A one-dimensional mixture of five Bose gases with contact repulsion

Spinless particles fill an infinite line, with ħ = 1, total density 1 and pair potentials λc δ(x − x′). We bound the ground-state energy per particle, E, at λ = 0.02, 0.1, 1 and 2.

Species | Density | Mass | c with A | c with B | c with C | c with D | c with E
A (boson) | 0.3 | 1 | 3 | 2 | 4 | 0 | 2
B (boson) | 0.2 | 1 | 2 | 8 | 1 | 3 | 1
C (boson) | 0.2 | 5 | 4 | 1 | 3 | 3 | 2
D (boson) | 0.1 | 1 | 0 | 3 | 3 | 4 | 2
E (boson) | 0.2 | 0.5 | 2 | 1 | 2 | 2 | 2

Bounds on E and e(γ) are rounded outwards (lower ones down, upper ones up). Gaps come from the printed numbers.

A Lieb–Liniger gas of density n, inverse mass μ and coupling g has the energy density μn³e(γ)/2, with γ = g/(μn). Here e rises from γ at weak coupling to π²/3, and is enclosed from its integral equation, at the unrounded γ. The lowest state of any symmetry is bosonic, so this is a lower bound for any set of species that share μ and g. Split H into such pieces, where the μ's of those that hold a species add to at most its 1/mass, and the g's of those that hold a pair to at most its λc. The pieces' energies add to a lower bound.

λ | Piece | n | μ | g | γ | e(γ) ≥ | Energy
0.02 | ABCE | 0.9 | 0.097 | 0.02 | 0.229 | 0.1859 | 0.006573
0.02 | ACE | 0.7 | 0.078 | 0.02 | 0.366 | 0.2808 | 0.003756
0.02 | AB | 0.5 | 0.25 | 0.02 | 0.160 | 0.1344 | 0.002100
0.02 | BD | 0.3 | 0.42 | 0.06 | 0.476 | 0.3512 | 0.001991
0.02 | CD | 0.3 | 0.025 | 0.02 | 2.67 | 1.260 | 0.000425
0.02 | B | 0.2 | 0.233 | 0.06 | 1.29 | 0.7724 | 0.000720
So E ≥ 0.01556. Unused coupling: AC 0.04, CD 0.04, DE 0.04.
0.1 | ABCE | 0.9 | 0.12 | 0.1 | 0.926 | 0.6023 | 0.02634
0.1 | ACE | 0.7 | 0.075 | 0.076 | 1.45 | 0.8407 | 0.01081
0.1 | AB | 0.5 | 0.28 | 0.1 | 0.714 | 0.4906 | 0.00859
0.1 | AE | 0.5 | 0.524 | 0.024 | 0.0916 | 0.08038 | 0.00263
0.1 | BD | 0.3 | 0.42 | 0.3 | 2.38 | 1.175 | 0.00666
0.1 | B | 0.2 | 0.18 | 0.3 | 8.33 | 2.177 | 0.00157
0.1 | C | 0.2 | 0.005 | 0.124 | 124 | 3.186 | 0.00006
0.1 | D | 0.1 | 0.58 | 0.1 | 1.72 | 0.9503 | 0.00028
So E ≥ 0.0569. Unused coupling: AC 0.224, CD 0.3, CE 0.024, DE 0.2.
1 | ABCE | 0.9 | 0.2 | 0.83 | 4.61 | 1.701 | 0.1240
1 | ABE | 0.7 | 0.097 | 0.169 | 2.49 | 1.208 | 0.0201
1 | AB | 0.5 | 0.27 | 1 | 7.41 | 2.086 | 0.0352
1 | AE | 0.5 | 0.433 | 0.94 | 4.34 | 1.652 | 0.0447
1 | BD | 0.3 | 0.433 | 3 | 23.1 | 2.790 | 0.0163
1 | DE | 0.3 | 0.29 | 0.061 | 0.701 | 0.4833 | 0.0019
1 | D | 0.1 | 0.277 | 0.939 | 33.9 | 2.934 | 0.0004
So E ≥ 0.242. Unused coupling: AA 0.061, AB 0.001, AC 3.17, AE 0.061, BB 3.001, BC 0.17, BE 0.001, CC 2.17, CD 3, CE 1.17, DE 1.939.
2 | ABCE | 0.9 | 0.2 | 1.2 | 6.67 | 2.003 | 0.1460
2 | ABE | 0.7 | 0.32 | 0.8 | 3.57 | 1.491 | 0.0818
2 | AB | 0.5 | 0.26 | 2 | 15.4 | 2.586 | 0.0420
2 | AE | 0.5 | 0.22 | 1 | 9.09 | 2.242 | 0.0308
2 | BD | 0.3 | 0.22 | 6 | 90.9 | 3.149 | 0.0094
2 | DE | 0.3 | 0.774 | 0.87 | 3.75 | 1.530 | 0.0160
2 | D | 0.1 | 0.006 | 1.13 | 1880 | 3.282 | 0.00001
2 | E | 0.2 | 0.486 | 0.13 | 1.34 | 0.7941 | 0.0015
So E ≥ 0.327. Unused coupling: AA 1, AC 6.8, AE 1, BB 6, BC 0.8, CC 4.8, CD 6, CE 2.8, DE 3.13.

From above, a group of species shares one Lieb–Liniger wavefunction, with μ averaged over its particles and g over its pairs. Groups that overlap are independent, and add the mean field λc n n′ for each two of their species. Separate domains divide the line; n is then the density inside one, and its energy is weighted by its share.

λ | Group | Domain (share) | n | μ | g | γ | e(γ) ≤ | Energy
0.02 | A | 1 (0.38) | 15/19 | 1 | 0.06 | 0.0760 | 0.06749 | 0.006310
0.02 | D | 1 (0.38) | 5/19 | 1 | 0.08 | 0.304 | 0.2389 | 0.000827
0.02 | B | 2 (0.62) | 10/31 | 1 | 0.16 | 0.496 | 0.3636 | 0.003784
0.02 | C | 2 (0.62) | 10/31 | 0.2 | 0.06 | 0.930 | 0.6045 | 0.001258
0.02 | E | 2 (0.62) | 10/31 | 2 | 0.04 | 0.0620 | 0.05570 | 0.001159
Mean field adds 0.005161, so E ≤ 0.01850.
0.1 | A | 1 (0.39) | 10/13 | 1 | 0.3 | 0.390 | 0.2965 | 0.02632
0.1 | D | 1 (0.39) | 10/39 | 1 | 0.4 | 1.56 | 0.8866 | 0.00291
0.1 | B | 2 (0.61) | 20/61 | 1 | 0.8 | 2.44 | 1.194 | 0.01284
0.1 | C | 2 (0.61) | 20/61 | 0.2 | 0.3 | 4.58 | 1.696 | 0.00365
0.1 | E | 2 (0.61) | 20/61 | 2 | 0.2 | 0.305 | 0.2396 | 0.00515
Mean field adds 0.02623, so E ≤ 0.0771.
1 | A | 1 (0.38) | 15/19 | 1 | 3 | 3.80 | 1.543 | 0.1443
1 | D | 1 (0.38) | 5/19 | 1 | 4 | 15.2 | 2.580 | 0.0089
1 | B | 2 (0.44) | 5/11 | 1 | 8 | 17.6 | 2.661 | 0.0550
1 | E | 2 (0.44) | 5/11 | 2 | 2 | 2.20 | 1.118 | 0.0462
1 | C | 3 (0.18) | 10/9 | 0.2 | 3 | 13.5 | 2.510 | 0.0620
Mean field adds 0.0909, so E ≤ 0.408.
2 | A | 1 (0.38) | 15/19 | 1 | 6 | 7.60 | 2.107 | 0.1970
2 | D | 1 (0.38) | 5/19 | 1 | 8 | 30.4 | 2.899 | 0.0100
2 | B | 2 (0.45) | 4/9 | 1 | 16 | 36.0 | 2.954 | 0.0584
2 | E | 2 (0.45) | 4/9 | 2 | 4 | 4.50 | 1.682 | 0.0664
2 | C | 3 (0.17) | 20/17 | 0.2 | 6 | 25.5 | 2.832 | 0.0784
Mean field adds 0.1778, so E ≤ 0.588.

Method | λ = 0.02 | λ = 0.1 | λ = 1 | λ = 2
E ≥, pieces of one species (0.05 s per λ) | 0.00602 | 0.0203 | 0.061 | 0.071
E ≥, pieces of up to two species (0.2 s) | 0.01175 | 0.0423 | 0.162 | 0.208
E ≥, pieces of up to three species (0.3 s) | 0.01502 | 0.0553 | 0.236 | 0.322
E ≥, pieces of up to four species (0.3 s) | 0.01556 | 0.0569 | 0.242 | 0.327
E ≥, pieces of up to five species (0.3 s) | 0.01556 | 0.0569 | 0.242 | 0.327
E ≤, all independent | 0.02203 | 0.1004 | 0.862 | 1.672
E ≤, one group | 0.02215 | 0.0985 | 0.605 | 0.891
E ≤, all apart | 0.03157 | 0.1308 | 0.641 | 0.875
E ≤, best grouping | 0.01850 | 0.0771 | 0.408 | 0.588
best gap/upper bound | 16% | 26% | 41% | 44%